Combining N-representability conditions on a budget: 4 electrons in 5 orbitals of [H₃C···H···CH₂CH=CH₂]⁺ with H1 1.48 Å from C2 and 1.21 Å from C6

The reacting complex [H₃C···H···CH₂CH=CH₂]⁺, with H1 1.48 Å from C2 and 1.21 Å from C6, in a straight line. Bond lengths in Å: C2–H3 1.08. We keep 4 electrons in 5 localized RHF/6-31G orbitals, and freeze the other 28. Filled in the mean field: 1 = σ(C2–H3), 2 = σ(C2–H1–C6). Empty: 3 = σ*(H1–C6), 4 = σ*(H1–C2), 5 = σ*(C2–H3).

H = Σ h_pq E_pq + ½ Σ (pq|rs)(E_pq E_rs − δ_qr E_ps), where E_pq = a_p†a_q + b_p†b_q, and a and b annihilate up and down electrons. Our bounds are for this finite model, defined by these rounded integrals, with h_pq = h_qp, (pq|rs) = (qp|rs) = (rs|pq) and all others zero. Repulsion integrals under 8 were replaced by their mean field. All energies are in millihartree.
h11 = −2239, h22 = −2040, h33 = −1070, h44 = −1682, h55 = −1321, h12 = −66, h13 = 10, h14 = 53, h15 = −101, h23 = −155, h24 = 81, h25 = −33, h34 = 138, h35 = −23, h45 = 65
(11|11) = 701, (11|22) = 302, (11|33) = 226, (11|44) = 471, (11|55) = 639, (22|22) = 574, (22|33) = 537, (22|44) = 443, (22|55) = 288, (33|33) = 626, (33|44) = 349, (33|55) = 216, (44|44) = 580, (44|55) = 446, (55|55) = 640
(12|12) = 9, (14|14) = 36, (15|15) = 157, (23|23) = 126, (24|24) = 105, (34|34) = 28, (45|45) = 26
(11|13) = −20, (11|23) = 46, (11|24) = −92, (11|25) = 22, (11|34) = 20, (22|12) = 15, (22|13) = 9, (22|14) = −27, (22|15) = 50, (22|23) = 64, (22|24) = 86, (22|34) = 54, (22|45) = −17, (33|13) = 13, (33|14) = −20, (33|15) = 29, (33|23) = −30, (33|24) = 115, (33|25) = −9, (33|34) = 22, (33|45) = −14, (44|12) = 14, (44|14) = −14, (44|15) = 112, (44|23) = 77, (44|24) = −67, (44|34) = 43, (55|13) = −18, (55|15) = −32, (55|23) = 42, (55|24) = −86, (55|25) = 21, (55|34) = 19
(12|14) = −16, (12|15) = 12, (12|23) = 9, (12|45) = −12, (14|15) = −8, (14|25) = −10, (14|45) = 27, (15|23) = 12, (15|24) = −32, (15|35) = −8, (23|34) = 51, (24|25) = −8, (24|34) = 18, (25|45) = −10

What is the best lower bound on the energy E of the lowest singlet that we can find, if the conditions that we add to P, Q and G may cost 500 in all? The variational 2-RDM (two-electron reduced density matrix) lower bound, or bootstrap, is a semidefinite program. Its unknowns are the one- and two-body moments (expectation values), and it minimizes ⟨H⟩ under conditions that the true state meets. The moments that it finds, the minimizer, need not be those of any state. They can be taken real, and averaged over spin rotations. We start with the sum rules ⟨N⟩ = 4, ⟨E_pq N⟩ = 4⟨E_pq⟩ and ⟨S²⟩ = 0, and with ⟨O†O⟩ ≥ 0 for every O that removes two electrons (the P condition), adds two (Q) or moves one (G).

For orbital 1, say, n1 = E11, m1 = 2 − n1, S1 is its spin, and z1, s1 and d1 project on zero, single and double occupation. A configuration lists the number of electrons in each orbital. The upper bound comes from a trial state, here the lowest singlet eigenvector, at −6129.426. Its main configurations, with their weights rounded down, are 22000 97.4%, 02002 0.76%, 20020 0.75%, 20200 0.59%, 20110 0.14%, 11011 0.11%. Numbers are computed in floating point unless they are called proved. Proved bounds are rounded outwards. Unproved energies and gains can be off by 1 in their last digit, as we round them so that they add up. Working uses the printed numbers, an expectation value given without working uses the unrounded moments, and a 0 may be a small number rounded.

P, Q and G give −6131.148, which leaves a gap of 1.722. We show a few of the moments, rounded, in units of 10⁻⁵. We mostly pick ones that differ a lot from the trial state's, or that a test below depends on.
moment | meaning | trial state | minimizer
z1 | σ(C2–H3) empty | 867 | 957
m1m2 | holes in σ(C2–H3) times holes in σ(C2–H1–C6) | 214 | 1097
m2n5 | holes in σ(C2–H1–C6) times electrons in σ*(C2–H3) | 233 | 803
n4n5 | electrons in σ*(H1–C2) times electrons in σ*(C2–H3) | 188 | 712
S1·S2 | spin correlation of σ(C2–H3) and σ(C2–H1–C6) | −66 | −108
E41² | a pair from σ(C2–H3) to σ*(H1–C2) | −5123 | −6879
E41E52 | electrons from σ(C2–H3) to σ*(H1–C2) and from σ(C2–H1–C6) to σ*(C2–H3) | −48 | 2427
Against the trial state, the minimizer changes the terms of H that move no electrons by +2.80. Among the others, it saves most on moving two electrons from σ(C2–H3) and σ(C2–H1–C6) to σ*(H1–C2) and σ*(C2–H3) (−0.95), then a pair from σ(C2–H3) to σ*(H1–C2) (−0.63), then a pair from σ(C2–H1–C6) to σ*(H1–C6) (−0.63).
With K = n3 + n4 + n5 electrons excited, ⟨K(K − 1)⟩/⟨K⟩ would be 1 for double excitations alone. It is 1.02 in the trial state and 1.33 in the minimizer, whose excitations come in larger bunches.

Erdahl's T1 condition is ⟨O†O + OO†⟩ ≥ 0 for any sum O of products of three annihilators. The three-body terms cancel. T2 is like T1, but for products of a creator followed by two annihilators. The negative eigenvalues of the whole T1 matrix, over spin orbitals, add up to −2198 in those units, with most weight on products of the orbitals 224 (14%), 145 (13%), 124 (12%) and 115 (9%). Those of T2 add up to −15078, led by 5†24 (7%), 2†15 (6%), 4†15 (5%) and 4†24 (4%).

To find the numbered tests, we scan thousands of simple inequalities at the minimizer, and pick a few that it breaks, favouring short ones with a large estimated gain.

(1) The spin of σ(C2–H3) can't pair fully with σ(C2–H1–C6) and σ*(C2–H3) at once. They have spin j ≤ 1, and its product with a spin ½ is at least −(j + 1)/2. So S1·(S2 + S5) ≥ −s1.
⟨s1 + S1·S2 + S1·S5⟩ = 160 + (−108) + (−76) = −24, which is impossible. The trial state gives 5.8.

(2) This tests the amplitude for moving a pair from σ(C2–H3) to σ*(H1–C2) with the T2 operators u = E41a5, v = E52a5 and w = E14a5, writing (u,v) for ⟨u†v + vu†⟩.
(u,u) = ⟨n5 + ½ m1n4 − ½ m1n5 − ½ n4n5 − 2 S1·S4⟩ = 1865 + ½(1087) − ½(3609) − ½(712) − 2(52) = 144
(v,v) = ⟨n5 − d5 − 2 S2·S5⟩ = 1865 − 848 − 2(54) = 909
(w,w) = ⟨2 − m1 − n4 − n5 + ½ m1n4 + ½ m1n5 + ½ n4n5 − 2 S1·S4⟩ = 200000 − 2073 − 2166 − 1865 + ½(1087) + ½(3609) + ½(712) − 2(52) = 196496
(u,v) = ⟨E52E14⟩ = 93
(u,w) = ⟨E41²⟩ = −6879
(v,w) = ⟨E41E52⟩ = 2427
For O = 20u − 3v + w, (O,O) = 400(144) + 9(909) + 196496 − 120(93) + 40(−6879) − 6(2427) = −38605, which is impossible. The trial state gives 65448. Mixing in 38605/104053 ≈ 37% of the trial state would repair it, so alone it can close at most that much of the gap.

(3) This tests the amplitude for moving a pair from σ(C2–H3) to σ*(H1–C2) with the T2 operators u = E41a5, v = E21a5 and w = E14a5.
(u,u) = ⟨n5 + ½ m1n4 − ½ m1n5 − ½ n4n5 − 2 S1·S4⟩ = 1865 + ½(1087) − ½(3609) − ½(712) − 2(52) = 144
(v,v) = ⟨m1 − ½ m1m2 − ½ m1n5 + ½ m2n5 − 2 S1·S2⟩ = 2073 − ½(1097) − ½(3609) + ½(803) − 2(−108) = 337.5
(w,w) = ⟨2 − m1 − n4 − n5 + ½ m1n4 + ½ m1n5 + ½ n4n5 − 2 S1·S4⟩ = 200000 − 2073 − 2166 − 1865 + ½(1087) + ½(3609) + ½(712) − 2(52) = 196496
(u,v) = ⟨−½ E42n5 + E41E12⟩ = −½(10) + 125 = 120
(u,w) = ⟨E41²⟩ = −6879
(v,w) = ⟨E21E41⟩ = −17
For O = 20u − 5v + w, (O,O) = 400(144) + 25(337.5) + 196496 − 200(120) + 40(−6879) − 10(−17) = −36456.5, which is impossible. The trial state gives 64984.

(4) The spin of σ*(H1–C2) can couple to σ(C2–H3) only while that holds one electron, and S1·S4 is −¾ in a singlet and ¼ in a triplet. So S1·S4 ≤ ¼ s1.
⟨¼ s1 − S1·S4⟩ = ¼(160) − 52 = −12, which is impossible. The trial state gives 8.1.

T2′ extends T2 by letting each of its two squares add its own single annihilators, on any of the same orbitals, to O. Braces limit O to some orbitals. Three sets in braces give the orbitals for each of O's three factors. Doublet or quartet limits O to that spin. We can ask that a few orbitals have a positive reduced density matrix, with only the electron numbers and spins that the other orbitals can complete. Its higher moments are new unknowns, shared with any other condition on those orbitals.
A condition's cost is its number of Lagrange multipliers: one for an equation or inequality, and r(r + 1)/2 for each spin block with r rows, which makes 1000 for P, Q and G. Its least eigenvalue is that of its matrix at the current minimizer, in the moments' units, with a row for each distinct product of operators. Its gain is the rise in the bound when we add it and solve again. A density matrix has a row for each allowed state. Higher moments are chosen to make the least eigenvalue as large as possible, even where kept conditions share them.
These are the candidates, each tried on its own. Some come from the tests. The others are of types drawn at random, with any orbitals picked from many choices for a large estimated gain, at this minimizer or at the one with another candidate added.
condition | cost | least eigenvalue | gain
(a) (2) alone | 1 | – | 0.063
(b) density matrix of {1,4} | 15 | −7.6 | 0.012
(c) T1 on {2,3,4} | 37 | −79 | 0.120
(d) T2′ on {2,5} | 81 | −40 | 0.007
(e) T2′ on {1,4} | 81 | −16 | 0.005
(f) density matrix of {1,4,5} | 91 | −14 | 0.612
(g) density matrix of {2,3,4} | 91 | −8.8 | 0.215
(h) doublet T2 on {1,2,4}†{1,5}{1,4,5} | 300 | −166 | 0.536

Do the gains add? We try some pairs.
conditions | cost | sum of their gains | gain together
(a) and (b) | 16 | 0.075 | 0.063
(a) and (c) | 38 | 0.183 | 0.183
(a) and (d) | 82 | 0.070 | 0.068
(a) and (e) | 82 | 0.068 | 0.063
(a) and (f) | 92 | 0.675 | 0.612
(b) and (e) | 96 | 0.017 | 0.012
(c) and (e) | 118 | 0.125 | 0.136
(c) and (h) | 337 | 0.656 | 0.685
(d) and (e) | 162 | 0.012 | 0.012
(d) and (h) | 381 | 0.543 | 0.538
(e) and (f) | 172 | 0.617 | 0.612
(g) and (h) | 391 | 0.751 | 0.867
Of these pairs, (a) and (f) overlap most, by 0.063. (g) and (h) help each other most, by 0.116.

These are all the combinations that fit the budget and leave no room for another candidate.
conditions | cost | sum of their gains | gain together
(a), (b), (c), (d), (e), (f) and (g) | 397 | 1.034 | 0.988
(a), (b), (c), (d) and (h) | 434 | 0.738 | 0.708
(a), (b), (c), (e) and (h) | 434 | 0.736 | 0.685
(a), (b), (c), (f) and (h) | 444 | 1.343 | 0.856
(a), (b), (c), (g) and (h) | 444 | 0.946 | 0.867
(a), (b), (d), (e) and (h) | 478 | 0.623 | 0.538
(a), (b), (d), (f) and (h) | 488 | 1.230 | 0.714
(a), (b), (d), (g) and (h) | 488 | 0.833 | 0.879
(a), (b), (e), (f) and (h) | 488 | 1.228 | 0.710
(a), (b), (e), (g) and (h) | 488 | 0.831 | 0.867
(a), (b), (f), (g) and (h) | 498 | 1.438 | 1.070
(a), (c), (d), (e) and (h) | 500 | 0.731 | 0.708
We keep (a), (b), (f), (g) and (h). Adding up the separate gains would have made the same choice.

The gap is now 0.652. What is still wrong with the minimizer? The unit is now 10⁻⁴.
moment | meaning | trial state | minimizer
m1m2 | holes in σ(C2–H3) times holes in σ(C2–H1–C6) | 21 | 103
m1n3 | holes in σ(C2–H3) times electrons in σ*(H1–C6) | 6 | 77
m2n5 | holes in σ(C2–H1–C6) times electrons in σ*(C2–H3) | 23 | 99
E43 | an electron from σ*(H1–C6) to σ*(H1–C2) | −95 | −101
E32² | a pair from σ(C2–H1–C6) to σ*(H1–C6) | −1531 | −1557
Against the trial state, the minimizer changes the terms of H that move no electrons by +1.78. Among the others, it saves most on moving a pair from σ(C2–H1–C6) to σ*(H1–C6) (−0.33), then an electron from σ*(H1–C6) to σ*(H1–C2) (−0.31), then two electrons from σ(C2–H3) and σ(C2–H1–C6) to σ*(H1–C2) and σ*(C2–H3) (−0.29).
⟨K(K − 1)⟩/⟨K⟩ is 1.31, against 1.02 in the trial state.

The negative eigenvalues of T1 add up to −119, led by 125 (13%), 234 (11%), 115 (9%) and 224 (8%). Those of T2 add up to −881, led by 2†12 (5%), 5†15 (5%), 4†13 (5%) and 3†45 (4%).

Leaving out each addition in turn would lose 0.000, 0.000, 0.203, 0.360 and 0.084. So the density matrix of {1,4}, for one, could now be dropped. For comparison, P, Q and G would leave 0.247 with all of T1 at a cost of 875, or 0.001 with all of T2′ at a cost of 10455.

For the conditions that we kept, the Lagrange multipliers write H as a constant plus terms with nonnegative expectation values (a sum-of-squares certificate, too long to print). Rounding them and the trial state, checking in exact arithmetic and rounding the result outwards proves −6130.079 ≤ E ≤ −6129.426.
Evaluating the certificate in the trial state shows where the remaining gap is, rounded so as to add up: 0.065 in P, 0.056 in Q, 0.289 in G, 0.067 in the density matrix of {1,4,5}, 0.066 in the density matrix of {2,3,4} and 0.109 in doublet T2 on {1,2,4}†{1,5}{1,4,5}. The other conditions have under 0.001 each.